Stacking of close-packed layers, with J₁, J₂, J₃, J₄, J₅ and K

An infinite stack of close-packed layers has each layer in position A, B or C, unlike the one below. Let σᵢ = +1 if the step to layer i is A→B, B→C or C→A, and −1 otherwise. The energy is the sum over i of w = −J₁σᵢ₋₁σᵢ − J₂σᵢ₋₂σᵢ − J₃σᵢ₋₃σᵢ − J₄σᵢ₋₄σᵢ − J₅σᵢ₋₅σᵢ − Kσᵢ₋₅σᵢ₋₄σᵢ₋₁σᵢ. Bound the least energy per layer, E₀, over all sequences, for (J₁, J₂, J₃, J₄, J₅, K) = (−1, 2, 1, −2, −1, −2) and (−1, −1, −1, −1, 1, −2).

Call a layer h if its two neighbours have the same position, and c otherwise. Then σ changes sign exactly at the h layers, so the letters fix every term. A sequence is a walk v → v′ on 16 states, the last four symbols, and w(x) is the cost of appending x. For any function u, u(v′) − u(v) telescopes, so E₀ ≥ min [w + u(v′) − u(v)] over all steps. Any cycle's mean cost is an upper bound, and the best u reaches the minimum mean cycle.

For (−1, 2, 1, −2, −1, −2), no step is cheaper than appending h to chch, so E₀ ≥ −1 − 2 − 1 − 2 − 1 − 2 = −9.

v | w(c) | w(h)
cccc | 3 | −3
ccch | 3 | −3
cchc | −1 | 1
cchh | 7 | −7
chcc | −3 | 3
chch | 9 | −9
chhc | 5 | −5
chhh | 1 | −1
hccc | −3 | 3
hcch | 1 | −1
hchc | −3 | 3
hchh | 1 | −1
hhcc | −5 | 5
hhch | 3 | −3
hhhc | −1 | 1
hhhh | −1 | 1

Write the state as abde, with c = +1 and h = −1. A linear program finds the best polynomial u of each degree.
Karp's algorithm finds the cycle (cccchhh) = 14H, which gives E₀ ≤ −3. Gaps are relative to the full range of the energy per layer, from the minimum to the maximum mean cycle, 9.
Degree 1, 4 coefficients: u = (−3a − b − d)/2 gives E₀ ≥ −6, a gap of 33%.
Degree 2, 10 coefficients: u = (2ab + 4bd + 2de − 3a − b − d − e)/2 gives E₀ ≥ −4, a gap of 11%.
Degree 3, 14 coefficients: nothing is gained, and the gap stays at 11%.
Degree 4, 15 coefficients: u = (a − b − d − e + 2ab + 2bd + 4de − 3abde)/2 gives E₀ ≥ −3. Then no excess Δ = w + u(v′) − u(v) + 3 is negative:

v | u | Δ(c) | Δ(h)
cccc | 3/2 | 6 | 0
ccch | 3/2 | 4 | 0
cchc | −1/2 | 4 | 0
cchh | 3/2 | 6 | 0
chcc | 3/2 | 0 | 0
chch | −9/2 | 10 | 0
chhc | −5/2 | 10 | 0
chhh | 11/2 | 0 | 0
hccc | 3/2 | 0 | 6
hcch | −9/2 | 8 | 8
hchc | −13/2 | 8 | 8
hchh | 3/2 | 0 | 6
hhcc | −1/2 | 0 | 4
hhch | −1/2 | 0 | 2
hhhc | 3/2 | 0 | 2
hhhh | 7/2 | 0 | 4

Δ vanishes along chhh → hhhc → hhcc → hccc → cccc → ccch → cchh → chhh, which repeats (cccchhh), the polytype 14H with layers ABCABCBCBACBAB, so E₀ = (J₄ + 3J₅ + 5K − J₁ − 3J₂ − J₃)/7 = −3. Other cycles, such as (cccchhhh) = 24R, have no excess either. In all, 9 steps on 8 states lie on such cycles. The largest eigenvalue of their adjacency matrix is the root 1.0970 of x⁸ − x − 1, whose logarithm, 0.093, is the residual entropy per layer. Now vary J₂ alone. As E₀ is concave, certificates at the crossings and limits (not shown) prove the whole table.

a ground state | E₀ | range
(ch) = 4H | 4 + J₂ | J₂ ≤ −33/2
(chchh) = 10H | (3J₂ − 13)/5 | −33/2 ≤ J₂ ≤ −3/2
(chh) = 9R | (J₂ − 9)/3 | −3/2 ≤ J₂ ≤ 9/8
(cccchhh) = 14H | (−15 − 3J₂)/7 | 9/8 ≤ J₂ ≤ 2
(cccchhhh) = 24R | (−4 − J₂)/2 | 2 ≤ J₂ ≤ 10
(h) = 2H | 3 − J₂ | J₂ ≥ 10

For (−1, −1, −1, −1, 1, −2), no step is cheaper than appending h to cccc, so E₀ ≥ −1 − 1 − 1 − 1 + 1 − 2 = −5.

v | w(c) | w(h)
cccc | 5 | −5
ccch | 1 | −1
cchc | 3 | −3
cchh | 3 | −3
chcc | 5 | −5
chch | 1 | −1
chhc | 3 | −3
chhh | 3 | −3
hccc | 3 | −3
hcch | −5 | 5
hchc | −3 | 3
hchh | 1 | −1
hhcc | −1 | 1
hhch | −1 | 1
hhhc | 1 | −1
hhhh | −3 | 3

Karp's algorithm finds the cycle (cchch) = 15R, which gives E₀ ≤ −3. Gaps are relative to the full range, 8.
Degree 1, 4 coefficients: u = (a + b − d − e)/2 gives E₀ ≥ −4, a gap of 13%.
Degree 2, 10 coefficients: u = (5a − b − 3d − 5e + 2ab + 2ae − 6de)/6 gives E₀ ≥ −10/3, a gap of 4.2%.
Degree 3, 14 coefficients: u = (2a − d − 2e + ab + ad + ae − 2de + abe)/2 gives E₀ ≥ −3. Then no excess Δ = w + u(v′) − u(v) + 3 is negative:

v | u | Δ(c) | Δ(h)
cccc | 1/2 | 8 | 0
ccch | 5/2 | 4 | 0
cchc | 5/2 | 2 | 0
cchh | 1/2 | 6 | 0
chcc | −3/2 | 4 | 0
chch | 5/2 | 0 | 0
chhc | 1/2 | 2 | 0
chhh | 1/2 | 6 | 0
hccc | −11/2 | 12 | 8
hcch | 1/2 | 0 | 8
hchc | −3/2 | 0 | 10
hchh | 1/2 | 4 | 2
hhcc | −7/2 | 0 | 8
hhch | 1/2 | 0 | 4
hhhc | 1/2 | 0 | 2
hhhh | 1/2 | 0 | 6

Δ vanishes along chch → hchc → chcc → hcch → cchc → chch, which repeats (cchch), the polytype 15R with layers ABCACBCABACABCB, so E₀ = (3J₂ + 3J₃ + 3K − J₁ − J₄ − 5J₅)/5 = −3. No other cycle ties. A cheapest fault, …(cchch) cchcchch (cchch)…, pays 2 on cchc → chcc. Now vary J₂ alone.

a ground state | E₀ | range
(ch) = 4H | 3 + J₂ | J₂ ≤ −27/2
(cchch) = 15R | (3J₂ − 12)/5 | −27/2 ≤ J₂ ≤ 0
(cchchhhhch) = 10H | (J₂ − 12)/5 | 0 ≤ J₂ ≤ 2/11
(ccchhhh) = 7H | (−16 − 3J₂)/7 | 2/11 ≤ J₂ ≤ 4
(cccchhhh) = 24R | (−4 − J₂)/2 | 4 ≤ J₂ ≤ 8
(h) = 2H | 2 − J₂ | J₂ ≥ 8